Band bottom of a hexagonal array of antidots with space group P3̄m1

A particle in the infinite continuum has H = −∇²/(4π²) + V. The cell is spanned by two unit vectors 120° apart and a perpendicular one of length 0.8. With centres in fractional coordinates, V = 8 in balls of radius 0.25 centred at (1/3, 2/3, 0.4) and (2/3, 1/3, 0.6); and V = 0 elsewhere. Bound its least energy E₀.

Bounds are rounded outwards (lower ones down, upper ones up), and each term in a sum's upper bound is rounded up. Percentage widths come from the printed numbers.

The balls fill f = 2×(4π/3)×0.25³/(0.8×√3/2) ≈ 0.18894 of the cell. So ⟨V⟩ ≈ 1.5115, its variance is σ² ≈ 9.807, and 0 ≤ E₀ ≤ 1.52. Wave vectors are listed in the reciprocal basis, so exp(2πi G·r) is periodic for integers G = (h, j, l), and |G|² = (4/3)[h² + hj + j² + 1.171875l²]. The ground state is periodic, and every wave but the constant has kinetic energy t = |G|² ≥ 4/3. Temple's bound fails, since 4/3 doesn't exceed ⟨V⟩. Capping all those t at 4/3 lowers H to 4/3 + V minus 4/3 times the projector on the constant. So E is a lower bound if 4/3 + V − E is positive, with harmonic mean at least 4/3. At E = 0.22 that mean is 1/(0.18894/(4/3 + 7.78) + 0.81106/(4/3 − 0.22)) ≈ 1.335.

The Fourier coefficients are V(G) = V f F S, where F = 3(sin x − x cos x)/x³ at x = 2π|G| × radius, and S is the mean of exp(−2πi G·r) over the centres. Let w sum |V(G)|² over a set of equivalent G, so that by Parseval the w total σ². Off the constant, H ≥ t, so by the Schur complement any E below 4/3 with Σ w/(t − E) ≤ ⟨V⟩ − E is a lower bound. Try E = −1.01, with F and w calculated from unrounded values:

G | count | t | x | F | S | w | w/(t + 1.01) ≤
(1, 0, 0) | 6 | 4/3 | 1.81 | 0.707 | −0.5 | 1.715 | 0.732
(0, 0, 1) | 2 | 1.5625 | 1.96 | 0.664 | −0.809 | 1.318 | 0.513
(1, 0, 1) | 6 | 139/48 | 2.67 | 0.446 | −0.105 | 0.0297 | 0.008
(0, 1, 1) | 6 | 139/48 | 2.67 | 0.446 | 0.914 | 2.271 | 0.582
(1, 1, 0) | 6 | 4 | 3.14 | 0.304 | 1 | 1.267 | 0.253
(2, 0, 0) | 6 | 16/3 | 3.63 | 0.172 | −0.5 | 0.102 | 0.017
(1, 1, 1) | 12 | 5.5625 | 3.70 | 0.153 | −0.809 | 0.422 | 0.065
(0, 0, 2) | 2 | 6.25 | 3.93 | 0.103 | 0.309 | 0.00459 | 0.001

The remaining 2.68, or 27% of σ², has t ≥ 331/48 and adds at most 0.339. The total, 2.510, is under ⟨V⟩ − E ≥ 2.521, so E₀ ≥ −1.01, which is worse than 0.22, and even than min V.

Now keep all waves below t = Λ, and write [g] for a function's matrix in them. Schur's bound subtracts ([V²] − [V]²)/(Λ − E) from [V]. Capping the kinetic energy at Λ replaces [V] by [1/(Λ + V − E)]⁻¹ − Λ + E, since a positive g is at least [1/g]⁻¹. Either way, E is a lower bound if t plus that matrix has no eigenvalue below E.

waves | Λ | Ritz (upper) | Schur | capped | width/(⟨V⟩ − E₀) | time
1 | 4/3 | 1.52 | −1.72 | 0.22 | 120% | 5 ms
21 | 4 | 0.47 | 0.12 | 0.35 | 11% | 6 ms
47 | 6.90 | 0.454 | 0.294 | 0.382 | 6.6% | 10 ms
149 | 14.1 | 0.433 | 0.397 | 0.407 | 2.4% | 35 ms
393 | 26.9 | 0.429 | 0.414 | 0.416 | 1.2% | 0.2 s
977 | 148/3 | 0.4253 | 0.4200 | 0.4205 | 0.44% | 2.8 s

So 0.4205 ≤ E₀ ≤ 0.4253. The table's percentages take ⟨V⟩ − E₀ as 1.0862. From 149 waves on, the width falls about as Λ^−1.3. The Ritz state has kinetic energy 0.30, and 1.5% of its weight in the balls, which fill 19%.

Second-order perturbation theory has Σw/t ≈ 1.286 + 0.844 + 0.010 + 0.784 + 0.317 + 0.019 + 0.076 + 0.001, plus at most 0.389. Its energy, in [−2.22, −1.82], is provably too low.

At other strengths:

V scaled by | ⟨V⟩ | capped, one wave | E₀ from 393 waves
−1 | −1.51 | −6.96 | [−5.493, −5.445]
0.25 | 0.38 | 0.15 | [0.231, 0.234]
1 | 1.51 | 0.22 | [0.416, 0.429]
4 | 6.05 | 0.24 | [0.531, 0.573]